Charge transfer with three strictly correlated electrons on 8 sites of a square lattice

A finite lattice model has three electrons, at most one per site. The sites are A (0,0), B (0,1), C (2,0), D (3,1), E (4,1), F (5,1), G (2,2), H (4,2):

  A   C
  B     D E F
      G   H

The Coulomb pair energy 36/r is rounded to w = 36, 25, 18, 16, 13, 12, 11, 9, 9, 8, 7, 7 at squared distances r² = 1, 2, 4, 5, 8, 9, 10, 16, 17, 20, 25, 26. For 0 ≤ x ≤ 0.7 the mean occupations are ρ = A x, B 0.3, C 0.4, D 0.4, E x, F 0.9 − x, G 0.7 − x, H 0.3. A plan is a mixture of configurations (lists of occupied sites) with these means, and V(x) is the least mean repulsion of any plan.

The pair energies are
   B  C  D  E  F  G  H
A 36 18 11  9  7 13  8
B    16 12  9  7 16  9
C       25 16 11 18 13
D          36 18 25 25
E             36 16 36
F                11 25
G                   18

Lower bounds. For a potential u on the sites, let c be the least of repulsion minus summed u over the 56 configurations. Averaging over a plan gives V(x) ≥ c + Σ u_i ρ_i(x), a line of slope u_A + u_E − u_F − u_G. Each u below is optimal at the stated x, and a configuration that attains c is in brackets.
1. At x = 0, u = (0, 2, 12, 26, 27, 17, 19, 26) has c = 44 − 52 = −8 (ADH) and Σuρ = 52.2 − 9x, so V ≥ 44.2 − 9x.
2. At x = 0.7, u = (2, 0, 14, 27, 36, 16, 9, 24) has c = 43 − 52 = −9 (ACE) and Σuρ = 44.3 + 13x, so V ≥ 35.3 + 13x.
3. Lines 1 and 2 cross at x ≈ 0.40, where u = (0, 1, 12, 24, 33, 17, 10, 25) has c = 36 − 41 = −5 (ADF) and Σuρ = 44.5 + 6x, so V ≥ 39.5 + 6x.
4. Lines 1 and 3 cross at x ≈ 0.31, where u = (0, 1, 12, 19, 22, 12, 11, 20) has c = 36 − 31 = 5 (ADF) and Σuρ = 37.2 − x, so V ≥ 42.2 − x.
5. Lines 1 and 4 cross at x = 0.25, where u = (0, 1, 12, 25, 28, 18, 17, 26) has c = 36 − 43 = −7 (ADF) and Σuρ = 51 − 7x, so V ≥ 44 − 7x.
6. Lines 3 and 4 cross at x ≈ 0.39, where u = (0, 1, 12, 19, 23, 12, 10, 20) has c = 36 − 31 = 5 (ADF) and Σuρ = 36.5 + x, so V ≥ 41.5 + x.

Upper bounds. At both ends, and wherever the highest line changes, a plan attains it:
x = 0: 0.3 BDF + 0.3 CFG + 0.2 FGH + 0.1 CGH + 0.1 DFG costs 0.3·37 + 0.3·40 + 0.2·54 + 0.1·49 + 0.1·54 = 44.2.
Lines 1 and 5, x = 0.2/2 = 0.1: 0.3 BDF + 0.3 CFG + 0.2 FGH + 0.1 ADH + 0.1 CEG costs 0.3·37 + 0.3·40 + 0.2·54 + 0.1·44 + 0.1·50 = 43.3.
Lines 5 and 4, x = 1.8/6 = 0.3: 0.3 BDF + 0.2 AEG + 0.2 CFH + 0.1 ADH + 0.1 CEG + 0.1 CFG costs 0.3·37 + 0.2·38 + 0.2·49 + 0.1·44 + 0.1·50 + 0.1·40 = 41.9.
Lines 4 and 6, x = 0.7/2 = 0.35: 0.25 BDF + 0.2 AEG + 0.2 CFH + 0.15 CEG + 0.1 ADF + 0.05 ADH + 0.05 BCH costs 0.25·37 + 0.2·38 + 0.2·49 + 0.15·50 + 0.1·36 + 0.05·44 + 0.05·38 = 41.85.
Lines 6 and 3, x = 2/5 = 0.4: 0.2 AEG + 0.2 BDF + 0.2 CFH + 0.1 ADF + 0.1 ADH + 0.1 BCE + 0.1 CEG costs 0.2·38 + 0.2·37 + 0.2·49 + 0.1·36 + 0.1·44 + 0.1·41 + 0.1·50 = 41.9.
Lines 3 and 2, x = 4.2/7 = 0.6: 0.3 ADF + 0.3 BCE + 0.2 AEH + 0.1 ADH + 0.1 CEG costs 0.3·36 + 0.3·41 + 0.2·53 + 0.1·44 + 0.1·50 = 43.1.
x = 0.7: 0.3 BCE + 0.2 ADF + 0.2 AEH + 0.1 ACE + 0.1 ADE + 0.1 ADH costs 0.3·41 + 0.2·36 + 0.2·53 + 0.1·43 + 0.1·56 + 0.1·44 = 44.4.
Mixing neighbouring plans attains it in between, so V is exact throughout. Its greatest sag below its end-to-end chord is 2.45, and relative to that the largest gap was 56% with 2 lines, 21% with 3, 12% with 4 and 2.9% with 5.

At a kink two potentials are optimal, so their difference stops a combination of counts n from fluctuating:
x | slope | in every optimal plan
0.1 | −9 → −7 | n(EF) − n(BD) − 2n(G) = −1, and also n(DG) = 1
0.3 | −7 → −1 | n(ABC) = 1
0.35 | −1 → 1 | n(E) − n(G) = 0
0.4 | 1 → 6 | 2n(E) + n(DFH) = 2
0.6 | 6 → 13 | 4n(DE) + 3n(AC) = 7
For any bias b between 6 and 13, V(x) − bx is least at x = 0.6.